Three qubits on a chain with YY coupling, and one mode with longitudinal coupling

With Pauli matrices X, Y, Z and an untruncated oscillator a, in units of a's quantum,
H = 0.5(Z₁ + Z₂ + Z₃) − 0.5(Y₁Y₂ + Y₂Y₃) + a†a + (Z₁ − Z₃)(a + a†).
Bound the ground energy E from below, by sums of squares and by constraints on the ground state's moments.

Bounds are rounded outwards (lower ones down, upper ones up). Gaps and percentages come from the printed numbers, unless stated otherwise.

H is real and commutes with Z₁Z₂Z₃ and the relabelling (3 → 1, 1 → 3, a → −a). A Ritz state with up to 20 quanta gives E ≤ −4.55944, which is S ≈ 2.81 below the uncoupled level at −1.747. Dropping the square A†A with A = Z₁ − Z₃ + a leaves −2 + 0.5(Z₁ + Z₂ + Z₃) − 0.5(Y₁Y₂ + Y₂Y₃) + 2Z₁Z₃, so E ≥ −4.6998, a gap of 0.050 S.

Any other squares A†A may be dropped too, if what remains acts on the qubits alone. Letting A combine a, a† and qubit operators of the same symmetry gives −4.5841, closing 82% of that gap. Further terms in A, the best pair first, with the runners-up in brackets:
Z₁Z₃a and Z₁Z₃a†: −4.5632, 97% closed (in their place, the pair with Z₂a would reach about −4.5632 and that with Y₁Y₃a −4.5719).

Allowing every A that is linear in the oscillator is the same as minimizing ⟨H⟩ over moments of degree 2 with all ⟨A†A⟩ ≥ 0, and gives −4.5632. An eigenstate also has ⟨[H, O]⟩ = 0, which that optimum violates. Of the most violated cases, these four gain most, with shares from unrounded bounds:
[H, Y₁Y₂Z₃a] = Y₁Y₂ − iX₁Y₂Z₃ − iY₁X₃a − i(X₁Y₂Z₃a + Y₁X₂Z₃a) − Y₁Y₂Z₃a − 2i(X₁Y₂Z₃a² + X₁Y₂Z₃a†a) has the mean −0.20. Imposed alone, it closes 38% of what is left.
[H, X₁X₂a] = iY₁X₂ + X₁X₂Z₃ − X₁X₂a + i(X₁Y₂a + Y₁X₂a) + iX₁Z₂Y₃a + 2i(Y₁X₂a² + Y₁X₂a†a) has the mean 0.20. Imposed alone, it closes 38% of what is left.
[H, iX₁Y₂a] = −Y₁Y₂ + iX₁Y₂Z₃ − Z₁a + X₁X₂a − Y₁Y₂a − iX₁Y₂a − 2(Y₁Y₂a² + Y₁Y₂a†a) has the mean −0.20. Imposed alone, it closes 8.7% of what is left.
[H, iY₁X₂Z₃a] = iY₁X₂ + X₁X₂Z₃ − Z₂Z₃a + X₁X₂Z₃a − Y₁Y₂Z₃a − iY₁X₂Z₃a + 2(X₁X₂Z₃a² + X₁X₂Z₃a†a) has the mean −0.20. Imposed alone, it closes 8.7% of what is left.
A ground state has ⟨O†[H, O]⟩ ≥ 0 as well, since O cannot lower its energy. One case limits the fourth moment:
O = a²: ⟨2(Z₁a†²a − Z₃a†²a) + 2a†²a²⟩ ≤ 0.

In the table O runs over the products whose commutator fits the degree, and ⟨Oᵢ†[H, Oⱼ]⟩ is a positive matrix. A row keeps the bound from a subset of its constraints if that came out higher.
constraints | moments | lower bound | gap/S | time
degree 2: squares | 59 | −4.5632 | 0.0013 | 20 ms
and [H, O] | 59 | −4.56016 | 2.6e-4 | 30 ms
and O†[H, O] | 59 | −4.56016* | 2.6e-4 | 0.2 s
degree 4: squares alone | 137 | −4.5632 | 0.0013 | 0.1 s
and O†[H, O] for O = a² | 137 | −4.5608 | 4.8e-4 | 0.1 s
and [H, O] | 137 | −4.55967 | 8.2e-5 | 0.1 s
and O†[H, O] | 137 | −4.55967* | 8.2e-5 | 2 s
*Proved, but the solver was too inaccurate to tell whether these constraints give more.
Squares of degree 4 alone gain nothing, as their quartic terms cannot cancel. The solver's residuals are bounded with the ground state's ‖aᵏψ‖ ≤ 2ᵏ, which follows from taking those powers for O. Maximizing ⟨H⟩ under the last row's constraints gives E ≤ −4.55870 with no trial state.

With ⟨H⟩ held below the Ritz bound, the sixth row encloses these moments of the equal mixture of ground states:
moment | first row's optimum (uncertified) | proved
⟨Z₁⟩ | −0.002 | [−0.0022, −0.0019]
⟨Z₂⟩ | −0.985 | [−0.9849, −0.9838]
⟨Y₁Y₂⟩ | 0.126 | [0.118, 0.121]
⟨Z₁a⟩ | −1.968 | [−1.972, −1.967]
⟨a²⟩ | 3.936 | [3.934, 3.943]
⟨a†a⟩ | 3.929 | [3.92, 3.94]